24 spin-polarized electrons on Haldane's sphere at 2l = 57 with V₁, V₃, V₅ and V₇ repulsion

N = 24 spin-polarized electrons share the 58 orbitals of one Landau level on a sphere, a finite shell with l = 57/2. That is one flux quantum above the value 2l = (5/2) N − 4 of Jain's ν = 2/5 state. With n_m the number of pairs of angular momentum 2l − m (m odd), and Haldane's pseudopotentials V_m as coefficients,
H = n₁ + 0.6 n₃ + 0.4 n₅ + 0.2 n₇.
Bound the ground-state energy E.

Bounds are rounded outwards (lower ones down, upper ones up), and the certificate's constant down. Gaps come from the printed numbers.

The 29 numbers n_m ≥ 0 sum to 276. Spread evenly over the pair states they give 40.17, the mean energy of all 1.3×10¹⁶ states. The occupations 1110000000000001111111111110000000000000000001111111110000 of the L_z orbitals give E ≤ 32.73. An unrestricted determinant (1 s) gives E ≤ 32.34. Gaps to the best upper bound are given as shares of the 7.83 gained below that mean.

Minimizing ⟨H⟩ over mean n_m, under conditions that every state obeys, bounds E from below. The rank-k density multipole has the square G_k = 24 + 2 Σ R_k(m) n_m ≥ 0, where the 6j symbol in R_k(m) = 58(−1)^m{57/2 57/2 57−m; 57/2 57/2 k} makes it a polynomial in x = (57 − m)(58 − m)/1681.5 − 1: R₁ = x, R₂ = (3363 x² + 2 x − 1121)/2240.
The G_k with k ≤ 2 leave the bound at the trivial 0.
With G₁, …, G₃ alone, the minimum 15.11 has n₃ ≈ 25.18, n₉ ≈ 122.10, n₃₁ ≈ 46.19 and n₃₃ ≈ 82.52, where R₃ ≈ −0.022, −0.441, 0.381, 0.301 and G₁ = G₂ = G₃ = 0. Dually, with rounded multipliers, every V_m ≥ 0.1082 + 0.4164 R₁ + 0.4716 R₂ + 0.3424 R₃, and Σ R_k n_m ≥ −12, so E ≥ 276·0.1082 − 12·1.2304 ≥ 15.09.
With G₁, …, G₄ alone, the minimum 21.57 has n₁ ≈ 21.58, n₉ ≈ 114.88, n₂₇ ≈ 87.49, n₂₉ ≈ 28.93 and n₅₇ ≈ 23.13, where R₄ ≈ 0.211, −0.116, −0.198, −0.314, 1.000 and G₁ = G₂ = G₃ = G₄ = 0. Dually, again with rounded multipliers, every V_m ≥ 0.1354 + 0.3830 R₁ + 0.4662 R₂ + 0.3443 R₃ + 0.1256 R₄, so E ≥ 276·0.1354 − 12·1.3191 ≥ 21.54.
With G₁, …, G₈ alone, the minimum 23.26 has n₁ ≈ 23.26, n₉ ≈ 105.39, n₂₁ ≈ 46.72, n₂₃ ≈ 20.82, n₃₃ ≈ 1.40, n₃₅ ≈ 67.07 and n₅₇ ≈ 11.33, where R₈ ≈ −0.439, −0.263, −0.045, −0.223, 0.294, 0.312, 1.000 and G₁ = G₂ = G₃ = G₄ = G₇ = G₈ = 0.
With G₁, …, G₁₀ alone, the minimum 24.81 has n₁ ≈ 6.12, n₃ ≈ 31.16, n₉ ≈ 81.84, n₁₉ ≈ 31.03, n₂₁ ≈ 32.14, n₂₉ ≈ 9.18, n₃₁ ≈ 58.19, n₄₇ ≈ 11.23, n₄₉ ≈ 14.07 and n₅₇ ≈ 1.04, where R₁₀ ≈ −0.425, 0.331, 0.059, −0.103, 0.129, −0.216, −0.271, −0.412, −0.300, 1.000 and G₁ = G₂ = G₃ = G₄ = G₅ = G₇ = G₈ = G₉ = G₁₀ = 0.
Each row gives the bound, and the multipole that its minimum violates most, both from unrounded n_m.
conditions | E ≥ | gap | worst multipole | time
G_k, k ≤ 2 | 0.00 | 413% | G₃ = −261 | 2 ms
G_k, k ≤ 3 | 15.11 | 220% | G₄ = −127 | 4 ms
G_k, k ≤ 4 | 21.57 | 138% | G₇ = −69 | 5 ms
G_k, k ≤ 5 | 21.57 | 138% | G₇ = −69 | 6 ms
G_k, k ≤ 6 | 21.57 | 138% | G₇ = −69 | 6 ms
G_k, k ≤ 8 | 23.26 | 116% | G₉ = −128 | 10 ms
G_k, k ≤ 10 | 24.81 | 96% | G₂₁ = −35 | 20 ms
G_k, k ≤ 12 | 24.81 | 96% | G₂₁ = −35 | 20 ms
G_k, k ≤ 16 | 25.87 | 83% | G₂₁ = −37 | 50 ms
G_k, k ≤ 20 | 25.92 | 82% | G₂₁ = −49 | 90 ms
G_k, k ≤ 28 | 26.20 | 78% | G₃₀ = −14 | 0.2 s
G_k, k ≤ 57 | 26.40 | 76% | all ≥ 0 | 0.9 s

A rounded certificate for the full linear program subtracts
0.2165 G₁ + 0.2365 G₂ + 0.1603 G₃ + 0.0576 G₄ + 0.0206 G₇ + 0.0255 G₈ + 0.0132 G₉ + 0.0159 G₁₃ + 0.0275 G₁₄ + 0.0274 G₁₅ + 0.0128 G₁₆ + 0.013 G₁₉ + 0.02 G₂₀ + 0.0151 G₂₁ + 0.0059 G₂₉ + 0.0125 G₃₀ + 0.0128 G₃₁ + 0.0041 G₃₂ + 0.0001 G₃₃
from H, leaving the constant −21.53520 and pair energies ≥ 0.17349. So E ≥ 276·0.17349 − 21.53520 ≥ 26.34. The best trial state's excess of 6.00 over that sits, by unrounded values, in G₃ (11%), G₂ (9%), G₁₅ (8%), G₁₄ (8%), n₁₅ (6%) and G₄ (6%), with the other 52% in smaller terms. The unrounded certificate, which isn't printed, proves the stronger 26.40.

For cubic O, O†O + OO† has no three-body part, so it constrains the n_m too. Its positivity for O = a†a†a† (T1: 81 blocks up to 10×10, 0.5 s) gives 26.93 (gap 69%). Adding O = a†a†a (T2: 85 blocks up to 29×29, 2 s) gives 29.99 (gap 30%). In all, 29.99 ≤ E ≤ 32.34, with the lower bound from the run with T2, whose own certificate isn't printed.

The mean n_m for m ≤ 19 at each optimum, and the structure factor from all the unrounded n_m (uncertified):
m | x | spread evenly | linear program | + T1, T2 | best trial
1 | 0.90 | 18.87 | 7.02 | 7.78 | 13.78
3 | 0.77 | 18.20 | 31.12 | 27.81 | 10.56
5 | 0.64 | 17.53 | 0 | 7.97 | 19.07
7 | 0.52 | 16.86 | 3.53 | 11.71 | 22.93
9 | 0.40 | 16.20 | 59.10 | 32.65 | 22.71
11 | 0.29 | 15.53 | 16.12 | 18.55 | 17.56
13 | 0.18 | 14.86 | 8.16 | 14.15 | 12.90
15 | 0.07 | 14.19 | 0 | 6.98 | 10.38
17 | −0.02 | 13.52 | 6.76 | 11.30 | 9.35
19 | −0.12 | 12.86 | 15.31 | 14.77 | 9.91
G_k/24 for k = 1, …, 12, linear program: 0, 0, 0, 0, 0.88, 1.89, 0, 0, 0, 1.48, 4.39, 0.71.
+ T1, T2: 0.01, 0.03, 0.08, 0.20, 0.80, 1.02, 0.46, 0.45, 0.65, 1.57, 2.28, 0.89.
Best trial: 0.03, 0.09, 0.17, 0.25, 0.32, 2.42, 0.44, 0.48, 0.52, 0.57, 0.61, 0.74.

Adding ⟨H⟩ ≤ 32.34 and extremizing each quantity proves that every ground state has 2.06 ≤ ⟨n₁⟩ ≤ 20.84, 3.11 ≤ ⟨n₃⟩ ≤ 36.09, 2.51 ≤ ⟨G₆⟩ ≤ 74.42 and G₁ ≤ 11.7. As L(L + 1) = 840.75 G₁, its angular momentum is L ≤ 98, out of a possible 408.